Handy–Bessis bounds for a superconducting island with Josephson energy 2 cos φ + 8 cos 2φ − 30 cos 4φ

A superconducting island has H = 4n² + V in units of its charging energy e²/2C, with V = 2 cos φ + 8 cos 2φ − 30 cos 4φ. The phase φ has period 2π, and n = −i d/dφ counts Cooper pairs, with no cut-off. Bound the lowest level, E₀.

Bounds, including derived ones, are rounded outwards (lower ones down, upper ones up). Widths come from the printed numbers, and keep two significant digits.

The lowest state has no node, so cₜ = ∫ψ cos tφ dφ are the moments of a positive measure. For a test function h, (H − E)h = R with
  R = −4h″ + (2 cos φ + 8 cos 2φ − 30 cos 4φ − E)h.
At E = E₀, ∫Rψ dφ = 0. Taking h = cos tφ gives
  −15cₜ₊₄ + 4cₜ₊₂ + cₜ₊₁ + [4t² − E]cₜ + cₜ₋₁ + 4cₜ₋₂ − 15cₜ₋₄ = 0
With c₀ = 1, in terms of E, c₁, c₂ and c₃,
  c₄ = (−E + 2c₁ + 8c₂)/30
  c₅ = (1 + 8c₁ − Ec₁ + c₂ − 11c₃)/15
  c₆ = (60 − 2E + 19c₁ + 31c₂ − 15Ec₂ + 15c₃)/225
  c₇ = (8 − E − 264c₁ − 8Ec₁ + 46c₂ + 992c₃ − 30Ec₃)/450
  c₈ = (−6240 − 976E + 15E² + 2312c₁ − 60Ec₁ + 9758c₂ − 240Ec₂ + 240c₃)/6750

Their Toeplitz matrix must be positive. Where that fails, some h has R > 0, which the integral above forbids at E₀. At E = −12,
  h = 33.8 − 1.4 cos φ − 27 cos 2φ + 0.3 cos 3φ + 15 cos 4φ − 3 cos 6φ + cos 8φ
  h″ = 1.4 cos φ + 108 cos 2φ − 2.7 cos 3φ − 240 cos 4φ + 108 cos 6φ − 64 cos 8φ
  R = 71.2 + 9.3 cos φ + 23.3 cos 2φ + 17.8 cos 3φ − 8.7 cos 4φ + 34.2 cos 5φ + cos 6φ − 6.5 cos 7φ + 31 cos 8φ + cos 9φ + 49 cos 10φ − 15 cos 12φ
R is positive, with minimum 1.1 at φ ≈ ±0.995. As h > 0 too, the local energy E + R/h exceeds E, and E₀ > −12 (Barta).
At E = −9,
  h = −25 − 2 cos φ + 37 cos 2φ − 2 cos 3φ − 13 cos 4φ + 4 cos 6φ − cos 8φ
  h″ = 2 cos φ − 148 cos 2φ + 18 cos 3φ + 208 cos 4φ − 144 cos 6φ + 64 cos 8φ
  R = 116 − 25 cos φ + 54 cos 2φ − 44 cos 3φ − 22 cos 4φ + 13 cos 5φ + cos 6φ + 33 cos 7φ − 54 cos 8φ − cos 9φ − 64 cos 10φ + 15 cos 12φ
R is positive, with minimum 10 at φ ≈ ±1.83. Here h changes sign at φ ≈ ±2.67. Kept only where h < 0, so that hR < 0, the test function is a trial state of energy below E, so E₀ < −9.
The table has the best bounds found as more moments are used, each with an exactly checked h. Diagonalization guides the search for E. The interval's width is relative to the first excitation energy, E₁ − E₀ ≈ 0.321.

moments up to | largest parity block | E₀ | width | seconds
harmonic 4 | 3 | [−38.18, 31.91] | 220 | 0.03
harmonic 6 | 4 | [−33.47, 29.87] | 200 | 0.02
harmonic 8 | 5 | [−18.61, 2.25] | 65 | 0.03
harmonic 10 | 6 | [−15.17, −6.03] | 28 | 0.03
harmonic 12 | 7 | [−11.83, −9.67] | 6.7 | 0.04
harmonic 14 | 8 | [−11.11, −10.60] | 1.6 | 0.05
harmonic 16 | 9 | [−10.894, −10.818] | 0.24 | 0.06
harmonic 20 | 11 | [−10.8565, −10.8550] | 0.0047 | 0.09
harmonic 24 | 13 | [−10.855776, −10.855758] | 5.6×10⁻⁵ | 0.1
harmonic 28 | 15 | [−10.85576706, −10.85576692] | 4.4×10⁻⁷ | 0.2

Let E* be the lowest level for V = cos φ + 8 cos 2φ − 30 cos 4φ. With test functions h,
  R = −4h″ + (cos φ + 8 cos 2φ − 30 cos 4φ − E)h
  −15cₜ₊₄ + 4cₜ₊₂ + 0.5cₜ₊₁ + [4t² − E]cₜ + 0.5cₜ₋₁ + 4cₜ₋₂ − 15cₜ₋₄ = 0
  c₄ = (−E + c₁ + 8c₂)/30
  c₅ = (1 + 16c₁ − 2Ec₁ + c₂ − 22c₃)/30
  c₆ = (120 − 4E + 19c₁ + 62c₂ − 30Ec₂ + 15c₃)/450
At E = −17,
  h = 26 + 10 cos 4φ − cos 6φ
  h″ = −160 cos 4φ + 36 cos 6φ
  R = 292 + 26 cos φ + 263 cos 2φ + 5 cos 3φ + 26 cos 4φ + 4.5 cos 5φ − 121 cos 6φ − 0.5 cos 7φ − 154 cos 8φ + 15 cos 10φ
R is positive, with minimum 6.9 at φ ≈ ±1.58. Also h > 0, so E* > −17.
At E = −4,
  h = −3 + 9 cos 2φ − 2 cos 4φ + cos 6φ
  h″ = −36 cos 2φ + 32 cos 4φ − 36 cos 6φ
  R = 54 + 1.5 cos φ − 2 cos 2φ + 3.5 cos 3φ − 6 cos 4φ − 0.5 cos 5φ + 5 cos 6φ + 0.5 cos 7φ + 34 cos 8φ − 15 cos 10φ
R is positive, with minimum 7.6 at φ ≈ ±1.22. Here h changes sign at φ ≈ ±0.692 and ±2.45, so E* < −4.
Moments up to harmonic 28 put E* in [−10.83864611, −10.83864597], and E* − E₀ in [0.01712081, 0.01712109].